The order of the low levels of He₂H₂⁴⁺ (line with spacings R, 2R and R, R = 1.5 bohr)

Two electrons move in the continuum around fixed nuclei: He(1), H(1), H(2) and He(2) lie on a line in that order, with spacings R, 2R and R, where R = 1.5. In atomic units Ĥ = h₁ + h₂ + 1/r₁₂, with h = −∇²/2 − 2/r_He(1) − 1/r_H(1) − 1/r_H(2) − 2/r_He(2). Energies omit the nuclear repulsion, 2·2/1.5 + 1/3 + 2·2/4.5 + 4/6 ≈ 4.556. The point group is D∞h, of whose rotations about the z axis only multiples of 45° are used to sort the states. Levels are numbered 1¹Σg⁺, 2¹Σg⁺, … in each sector. How much of their order can be proved?

Bounds are rounded outwards (lower ones down, upper ones up). Gaps come from the printed numbers.

The states of h below −0.89 are counted by the eigenvalues above 1 of its Birman–Schwinger kernel. Expanding that in 2024 Sturmians, with a bound on the rest, shows that eigenvalue number 24 is at most 0.978, so there are only 23: 5×σg + 4×σu + 3×πu + 2×πg + δg + δu. Gaussian orbitals |i⟩ approximate those, and πg + 3×σg + 2×σu + 2×πu more allow for correlation. Bounds on their residuals prove h ≥ Σ eᵢ|i⟩⟨i| − 0.89(1 − P), where P projects on all 34. These are the main ones used below, with their radius about the centre of charge, their mean inverse distance from each kind of centre (which shows where they sit) and their e:

orbital | √⟨r²⟩ | ⟨1/r_He(1)⟩ | ⟨1/r_H(1)⟩ | e
1σg | 2.94 | 1.04 | 0.51 | −3.2738
1σu | 2.95 | 1.05 | 0.51 | −3.2712
2σg | 2.00 | 0.48 | 0.73 | −2.2346
2σu | 2.27 | 0.54 | 0.79 | −2.0399
1πu | 2.8 | 0.36 | 0.42 | −1.6131
1πg | 3.2 | 0.40 | 0.40 | −1.5236
3σg | 3.6 | 0.35 | 0.41 | −1.3965

Without repulsion a configuration has its bare energy, the sum of its e. A state with an electron outside P is only known to lie above −3.2738 − 0.89 = −4.1638, a ceiling on every bound from these orbitals. Bazley's projection restores part of the repulsion: by Cauchy–Schwarz, 1/r₁₂ is at least the operator that is (Q r₁₂ Q)⁻¹ on a set Q of configurations and 0 elsewhere, so that replacement lowers every level. Here Q holds all 1156 products, and the true Ĥ in the same space gives upper bounds (31 s). Each gap is relative to the level's distance below the one-electron ion at −3.273.

level | leading configuration (uncertified) | its bare energy | lower | upper | gap
1¹Σg⁺ | (1σg)² 50% | −3.2738 − 3.2738 = −6.5476 | −6.366 | −6.363 | 0.097%
1³Σu⁺ | 1σg 1σu over 99% | −3.2738 − 3.2712 = −6.5450 | −6.366 | −6.363 | 0.097%
2¹Σg⁺ | (1σu)² 44% | −3.2712 − 3.2712 = −6.5424 | −5.571 | −5.495 | 3.4%
1¹Σu⁺ | 1σg 1σu 89% | −3.2738 − 3.2712 = −6.5450 | −5.571 | −5.495 | 3.4%
1³Σg⁺ | 1σg 2σg 78% | −3.2738 − 2.2346 = −5.5084 | −5.216 | −5.212 | 0.21%
2³Σu⁺ | 1σu 2σg 78% | −3.2712 − 2.2346 = −5.5058 | −5.207 | −5.204 | 0.16%
2¹Σu⁺ | 1σu 2σg 62% | −3.2712 − 2.2346 = −5.5058 | −5.202 | −5.194 | 0.42%
3¹Σg⁺ | 1σg 2σg 63% | −3.2738 − 2.2346 = −5.5084 | −5.195 | −5.187 | 0.42%
3³Σu⁺ | 1σg 2σu 75% | −3.2738 − 2.0399 = −5.3137 | −4.863 | −4.847 | 1.0%
2³Σg⁺ | 1σu 2σu 75% | −3.2712 − 2.0399 = −5.3111 | −4.862 | −4.846 | 1.0%
3¹Σu⁺ | 1σg 2σu 52% | −3.2738 − 2.0399 = −5.3137 | −4.721 | −4.657 | 4.6%
4¹Σg⁺ | 1σu 2σu 53% | −3.2712 − 2.0399 = −5.3111 | −4.720 | −4.656 | 4.6%
1³Πu | 1σg 1πu 65% | −3.2738 − 1.6131 = −4.8869 | −4.655 | −4.652 | 0.22%
1¹Πg | 1σu 1πu 63% | −3.2712 − 1.6131 = −4.8843 | −4.654 | −4.651 | 0.22%
1¹Πu | 1σg 1πu 63% | −3.2738 − 1.6131 = −4.8869 | −4.652 | −4.649 | 0.22%
1³Πg | 1σu 1πu 64% | −3.2712 − 1.6131 = −4.8843 | −4.651 | −4.649 | 0.15%
3³Σg⁺ | 1σg 3σg 57% | −3.2738 − 1.3965 = −4.6703 | −4.452 | −4.448 | 0.34%
4³Σu⁺ | 1σu 3σg 56% | −3.2712 − 1.3965 = −4.6677 | −4.451 | −4.447 | 0.34%
5¹Σg⁺ | 1σg 3σg 48% | −3.2738 − 1.3965 = −4.6703 | −4.445 | −4.438 | 0.60%
4¹Σu⁺ | 1σu 3σg 47% | −3.2712 − 1.3965 = −4.6677 | −4.445 | −4.438 | 0.60%
2³Πg | 1σg 1πg 51% | −3.2738 − 1.5236 = −4.7974 | −4.392 | −4.381 | 0.99%
2³Πu | 1σu 1πg 52% | −3.2712 − 1.5236 = −4.7948 | −4.391 | −4.381 | 0.90%

The same calculation puts every other level at −4.367 or above, so exactly 9·1 + 2·2 + 7·3 + 4·6 = 58 states lie lower, counting each level's spin and spatial degeneracy. The proved order is {1¹Σg⁺, 1³Σu⁺} < {2¹Σg⁺, 1¹Σu⁺} < 1³Σg⁺ < 2³Σu⁺ < {2¹Σu⁺, 3¹Σg⁺} < {3³Σu⁺, 2³Σg⁺} < {3¹Σu⁺, 4¹Σg⁺} < {1³Πu, 1¹Πg, 1¹Πu, 1³Πg} < {3³Σg⁺, 4³Σu⁺} < {5¹Σg⁺, 4¹Σu⁺} < {2³Πg, 2³Πu}, with chains of overlapping enclosures in braces. Within braces, 1³Πu lies below 1³Πg. Repulsion puts 4³Σu⁺ below 2³Πg, although 1σu 3σg starts 0.1297 above 1σg 1πg.

Separate Temple–Lehmann bounds with correlated Gaussians narrow 1¹Σg⁺ to [−6.36395833, −6.36395546], 1³Σu⁺ to [−6.3639586, −6.3639464], 2¹Σg⁺ to [−5.503575, −5.503492], 1¹Σu⁺ to [−5.5037573, −5.5036870] and 3¹Σg⁺ to [−5.18812, −5.18798]. That sharpens the order to {1³Σu⁺, 1¹Σg⁺} < 1¹Σu⁺ < 2¹Σg⁺ < 1³Σg⁺ < 2³Σu⁺ < 2¹Σu⁺ < 3¹Σg⁺ < {3³Σu⁺, 2³Σg⁺} < {3¹Σu⁺, 4¹Σg⁺} < {1³Πu, 1¹Πg, 1¹Πu, 1³Πg} < {3³Σg⁺, 4³Σu⁺} < {5¹Σg⁺, 4¹Σu⁺} < {2³Πg, 2³Πu}. Within braces, 1³Πu lies below 1³Πg.

Where one configuration makes up at least half of both a triplet and a singlet of the same symmetry, the best of these enclosures test Hund's rule. The means are those of the pure configuration in each spin:

configuration | levels | ⟨r₁₂⟩ | ⟨1/r₁₂⟩ | singlet − triplet | lower level
1σg 1σu | 1³Σu⁺, 1¹Σu⁺ | 5.69, 1.14 | 0.180, 1.20 | [0.8601891, 0.8602716] | triplet
1σg 2σg | 1³Σg⁺, 3¹Σg⁺ | 3.28, 3.13 | 0.383, 0.502 | [0.02388, 0.02802] | triplet
1σu 2σg | 2³Σu⁺, 2¹Σu⁺ | 3.30, 3.13 | 0.387, 0.495 | [0.002, 0.013] | triplet
1σg 2σu | 3³Σu⁺, 3¹Σu⁺ | 3.34, 3.17 | 0.412, 0.553 | [0.126, 0.206] | triplet
1σu 2σu | 2³Σg⁺, 4¹Σg⁺ | 3.35, 3.18 | 0.408, 0.556 | [0.126, 0.206] | triplet
1σg 1πu | 1³Πu, 1¹Πu | 3.76, 3.66 | 0.346, 0.387 | [0.000, 0.006] | undecided
1σu 1πu | 1³Πg, 1¹Πg | 3.73, 3.69 | 0.348, 0.385 | [−0.005, 0.000] | undecided